Two-sided bounds on the ionization energies of TlCl

TlCl has a bond of 2.53 Å, with z pointing from Tl to Cl. Ĥ is the Coulomb Hamiltonian of 10 electrons (28 more are frozen) in 8 orbitals: 7σ² 8σ² 4π⁴ 9σ² of Hartree–Fock (RHF) in def2-TZVP (whose core potential replaces a further 60 electrons, not counted in the labels), and the span of their 3 most occupied MP2 natural virtuals. Its rounded integrals define a finite-basis problem, not the continuum one. Energies are in eV, with totals counted from E(RHF) = −631.108 Eh. The Fock levels are 7σ −23.48, 8σ −13.95, 4π −10.93, 9σ −9.77, 10σ 10.35 and 5π 11.64. Percentages are uncertified weights of vectors in excitations i → a of the RHF determinant (only the largest are listed).

ψ is the lowest of 328 ¹A₁ states (in C₂v). Bound the vertical ionization energies I₁ ≤ I₂ ≤ …, counted within each symmetry, to ²A₁ and ²B₂ states of TlCl⁺ in the same orbitals, with trial spaces of up to n + 1 holes and n particles (1h, 2h1p, …) and sharp floors under higher levels. Bounds are rounded outwards. Widths are taken from the printed bounds; other table entries, intermediate steps and diagnostics use unrounded values.

As exceptions, the intervals for I + ε and comparisons between bounds come from the printed numbers. In the tables, the Ritz value θ₁ is an upper bound, and so is rounded up.

A converged Temple bound fixes ψ's energy at −1.1427. Counted from there, Ritz values θ_j are upper bounds on I_j. Let W be the Gram matrix of their residuals, with W₁₁ = σ₁². Let β_m be level m + 1, rounded down after an untimed diagonalization and proved by a Cholesky factorization, so that I_(m+1) ≥ β_m. If θ_m < β_m, the eigenvalues of the m×m matrix θ_j δ_jk − W_jk/√((β_m − θ_j)(β_m − θ_k)) are lower bounds on I₁ to I_m (Lehmann; Temple for m = 1).

²A₁ has 616 states, beginning with 96% 9σ hole, 93% 8σ hole, 62% 9σ² → 10σ and 76% 4π 9σ → 5π, and β₁ = 13.59, β₂ = 21.66 and β₃ = 22.38. The bare 9σ hole has θ = 9.771 + 1.143, and 27% of its variance is from 2h1p terms; its largest part is 27% 4π² 9σ → 5π². At 2h1p, θ₁ = 10.338, θ₂ = 14.422, W₁₁ = 30.66, W₂₂ = 31.13 and |W₁₂| = 11.74. Temple gives I₁ ≥ 10.338 − 30.66/(13.59 − 10.338) ≈ 0.90. For m = 2 the diagonal is 10.338 − 30.66/11.322 = 7.63 and 14.422 − 31.13/7.238 = 10.12, and the coupling 11.74/√(11.322×7.238) = 1.30, so I₁ ≥ 7.07 and I₂ ≥ 10.67.
space | size | ms | θ₁ | σ₁ | I₁ ≥ (m = 1) | I₁ ≥ (m = 2) | I₁ ≥ (m = 3) | I₂ without β₁
1h | 3 | 3 | 10.92 | 6.87 | −6.73 | 6.47 | – | [8.57, 15.09]
2h1p | 26 | 2 | 10.34 | 5.54 | 0.90 | 7.07 | −443 | [10.67, 14.43]
3h2p | 129 | 3 | 9.58 | 1.71 | 8.85 | 9.33 | −6.19 | [13.26, 13.66]
4h3p | 334 | 11 | 9.55 | 1.13 | 9.23 | 9.43 | 9.44 | [13.47, 13.62]
5h4p | 528 | 20 | 9.5278 | 0.161 | 9.5213 | 9.5256 | 9.5257 | [13.5935, 13.5966]
6h5p | 602 | 26 | 9.5276 | 0.0941 | 9.5253 | 9.5268 | 9.5268 | [13.5952, 13.5964]
At 1h, m = 2 is 4.0 times as tight as Temple. At 2h1p, m = 3 is 48 times looser than Temple.

²B₂ has 588 states, beginning with 94% 4π hole, 80% 4π 9σ → 10σ, 75% 9σ² → 5π and 71% 4π 9σ → 10σ, and β₁ = 21.68, β₂ = 23.25 and β₃ = 23.69. The bare 4π hole has θ = 10.927 + 1.143, and 34% of its variance is from 2h1p terms; its largest part is 20% 4π 9σ → 10σ. At 2h1p, Temple gives I₁ ≥ 11.156 − 4.934²/(21.68 − 11.156) ≈ 8.84.
space | size | ms | θ₁ | σ₁ | I₁ ≥ (m = 1) | I₁ ≥ (m = 2) | I₁ ≥ (m = 3)
1h | 1 | 1 | 12.07 | 7.07 | 6.86 | – | –
2h1p | 20 | 2 | 11.16 | 4.93 | 8.84 | 0.00 | –
3h2p | 117 | 3 | 10.59 | 2.08 | 10.19 | 7.45 | −2174
4h3p | 320 | 7 | 10.517 | 0.570 | 10.487 | 10.491 | 10.492
5h4p | 506 | 18 | 10.5129 | 0.204 | 10.5090 | 10.5095 | 10.5096
6h5p | 578 | 26 | 10.5124 | 0.0198 | 10.5123 | 10.5123 | 10.5123
At 3h2p, m = 3 is 5500 times looser than Temple.

The best bounds, including those from β, compare with Koopmans' theorem (ε is the Fock level, as rounded) as follows, for the distinct tabulated levels enclosed to within 2 eV:
state | largest part | I | width/I | Koopmans' −ε | I + ε
1 ²A₁ | 96% 9σ hole | [9.5268, 9.5276] | 0.0084% | 9.77 | [−0.2432, −0.2424]
1 ²B₂ | 94% 4π hole | [10.5123, 10.5124] | 0.00095% | 10.93 | [−0.4177, −0.4176]
2 ²A₁ | 93% 8σ hole | [13.5952, 13.5964] | 0.0088% | 13.95 | [−0.3548, −0.3536]